Ground-state bootstrap of coupled anharmonic modes

On the whole of ℝ², with ħ = 1, H = ½(p_x² + p_y²) + V and
  V = 0.5x² + 0.5x⁴ − y² + 0.25y⁴ − x − 0.1x³y + xy.
Bound the ground energy E₀ on both sides.

Bounds, including derived ones, are rounded outwards (lower ones down, upper ones up). Widths, growth factors and percentages come from the printed numbers, and keep two significant digits.

The partial derivatives of V are
  V_x = 2x³ − 0.3x²y + x + y − 1
  V_y = −0.1x³ + y³ + x − 2y
Stationarity, ⟨[H, O]⟩ = 0, gives
  O = xp_x: ⟨p_x²⟩ = 2⟨x⁴⟩ − 0.3⟨x³y⟩ + ⟨x²⟩ + ⟨xy⟩ − ⟨x⟩
  O = yp_y: ⟨p_y²⟩ = −0.1⟨x³y⟩ + ⟨y⁴⟩ + ⟨xy⟩ − 2⟨y²⟩
  O = p_x: 2⟨x³⟩ − 0.3⟨x²y⟩ + ⟨x⟩ + ⟨y⟩ − 1 = 0
  O = p_y: −0.1⟨x³⟩ + ⟨y³⟩ + ⟨x⟩ − 2⟨y⟩ = 0
So E₀ = ⟨ε⟩, with ε = 1.5x⁴ − 0.3x³y + 0.75y⁴ + x² + 2xy − 2y² − 1.5x.

Every state has ⟨O†O⟩ ≥ 0, and the ground state also has ⟨O†[H, O]⟩ ≥ 0, as O cannot lower its energy. For O = ∂_x + W, with a polynomial W, these are ⟨P⟩ ≥ 0 and ⟨N⟩ ≥ 0, where
  P = xV_x + W² − W_x, N = ½V_xx − 2WV_x + 0.5|∇W|², and likewise in the other variables.

From below:
  O = ∂_x − 0.7 + 1.3x + 0.5y + 0.5x² − 0.1xy + 0.1y²: P₁ = 2.25x⁴ − 0.4x³y + 0.11x²y² − 0.02xy³ + 0.01y⁴ + 1.3x³ + 0.24x²y + 0.16xy² + 0.1y³ + 1.99x² + 2.44xy + 0.11y² − 3.82x − 0.6y − 0.81
  O = ∂_y + 0.7 + 0.7x + 0.3y − 0.6x² − 0.2y²: P₂ = 0.36x⁴ − 0.1x³y + 0.24x²y² + 1.04y⁴ − 0.84x³ − 0.36x²y − 0.28xy² − 0.12y³ − 0.35x² + 1.42xy − 2.19y² + 0.98x + 0.82y + 0.19
  ε − 0.5P₁ − 0.5P₂ = 0.195x⁴ − 0.05x³y − 0.175x²y² + 0.01xy³ + 0.225y⁴ − 0.23x³ + 0.06x²y + 0.06xy² + 0.01y³ + 0.18x² + 0.07xy − 0.96y² − 0.08x − 0.11y + 0.31
This equals −1.06 + vᵀGv, where the positive pivots of G's Gaussian elimination show that it is a sum of squares:
  v = (y², xy, x², y, x, 1), G = [0.225, 0.005, −0.0965, 0.005, 0.0487, −0.494; 0.005, 0.018, −0.025, −0.0187, 0.0086, 0.0316; −0.0965, −0.025, 0.195, 0.0214, −0.115, 0.036; 0.005, −0.0187, 0.0214, 0.028, 0.0034, −0.055; 0.0487, 0.0086, −0.115, 0.0034, 0.108, −0.04; −0.494, 0.0316, 0.036, −0.055, −0.04, 1.37], pivots ≈ 0.23, 0.018, 0.12, 0.0081, 0.025, 0.019
Hence E₀ ≥ −1.06.

From above:
  O = ∂_x + 2.1x + 0.1y: N₃ = −8.4x⁴ + 0.86x³y + 0.06x²y² − 1.2x² − 4.7xy − 0.2y² + 4.2x + 0.2y + 2.71
  O = ∂_y + 0.1x + 1.4y: N₄ = 0.02x⁴ + 0.28x³y − 0.2xy³ − 2.8y⁴ − 0.2x² − 2.4xy + 7.1y² − 0.015
  −ε − 0.26N₃ − 0.28N₄ − 0.16V_x − 0.05V_y = 0.6784x⁴ − 0.002x³y − 0.0156x²y² + 0.056xy³ + 0.034y⁴ − 0.315x³ + 0.048x²y − 0.05y³ − 0.632x² − 0.106xy + 0.064y² + 0.198x − 0.112y − 0.5404
This equals −0.8 + vᵀGv:
  v = (y², xy, x², y, x, 1), G = [0.034, 0.028, −0.045, −0.025, −0.003, 0.009; 0.028, 0.0744, −0.001, 0.003, −0.055, −0.029; −0.045, −0.001, 0.6784, 0.079, −0.1575, −0.36; −0.025, 0.003, 0.079, 0.046, −0.024, −0.056; −0.003, −0.055, −0.1575, −0.024, 0.088, 0.099; 0.009, −0.029, −0.36, −0.056, 0.099, 0.2596], pivots ≈ 0.034, 0.051, 0.59, 0.015, 0.0068, 0.038
Hence E₀ ≤ 0.8.

Give weight 1 to x and y and weight 2 to each momentum. Both conditions, for all O up to a total weight, and stationarity, for products of two such O, form a semidefinite program in the moments. Its least and greatest ⟨H⟩ bound E₀, and its duals are checked exactly. The width between the bounds is relative to the zero-point energy, E₀ − min V ≈ 2.22.

constraints | free moments | lower | upper | width | seconds
⟨V⟩ with position moments only | 14 | −2.4142 | none | — | 0.01
weight 2, without ⟨O†[H, O]⟩ ≥ 0 | 11 | −0.87 | none | — | 0.03
weight 2 (8 operators) | 17 | −0.87 | 0.70 | 0.71 | 0.04
weight 3 (16 operators) | 35 | −0.237 | 0.46 | 0.31 | 0.1
weight 4 (30 operators) | 52 | −0.19080 | −0.04 | 0.068 | 0.5
weight 5 (50 operators) | 85 | −0.190098 | −0.18988 | 9.8×10⁻⁵ | 2
weight 6 (80 operators) | 115 | −0.19008375 | −0.19008347 | 1.3×10⁻⁷ | 12

Trial states give E₀ ≤ −0.172 (Hartree product) and E₀ ≤ −0.19008366 (44 oscillator states a variable). The bootstrap's upper bound passes the first at weight 5.

With constraints left out at weight 5, each bound's distance from the opposite end of the best interval, [−0.19008375, −0.19008366], grows by the factor in brackets:

restriction | lower | upper
momenta appear in no product | −0.202 (×830) | 0.54 (×3600)
no product of two momenta | −0.19036 (×19) | 0.11 (×1500)
no O above weight 2 mixes variables | −0.19055 (×33) | −0.126 (×310)
⟨O†O⟩ only without momenta | −0.19032 (×16) | −0.165 (×120)
⟨O†O⟩ only to weight 4 | −0.19021 (×8.8) | −0.177 (×64)

The same constraints bound other means. The further columns are uncertified.

mean of | certified at weight 5 | a loose optimum at weight 2, without ⟨O†[H, O]⟩ ≥ 0 | Hartree product state
x | [0.62782, 0.62806] | 0.21 | 0.64
y | [−1.21260, −1.21166] | −0.033 | −1.25
x² | [0.63531, 0.63548] | 0.62 | 0.64
y² | [1.86118, 1.86196] | 2.38 | 1.90
xy | [−0.81375, −0.81324] | −0.77 | −0.81
x⁴ | [0.82437, 0.82467] | 0.49 | 0.84
p_x² | [1.10772, 1.10791] | 0.76 | 1.12

The covariance of x and y is in [−0.0531, −0.0516], so they are anticorrelated. A Gaussian with variances 0.22 and 0.26, centred at (0.65, −1.3), gives E₀ ≤ −0.1187, above the best upper bound by 3.2% of the zero-point energy. The harmonic approximation min V + ½Σω, with min V ≈ −2.414 and ω ≈ 2.26, 2.62, gives 0.026, which is provably too high.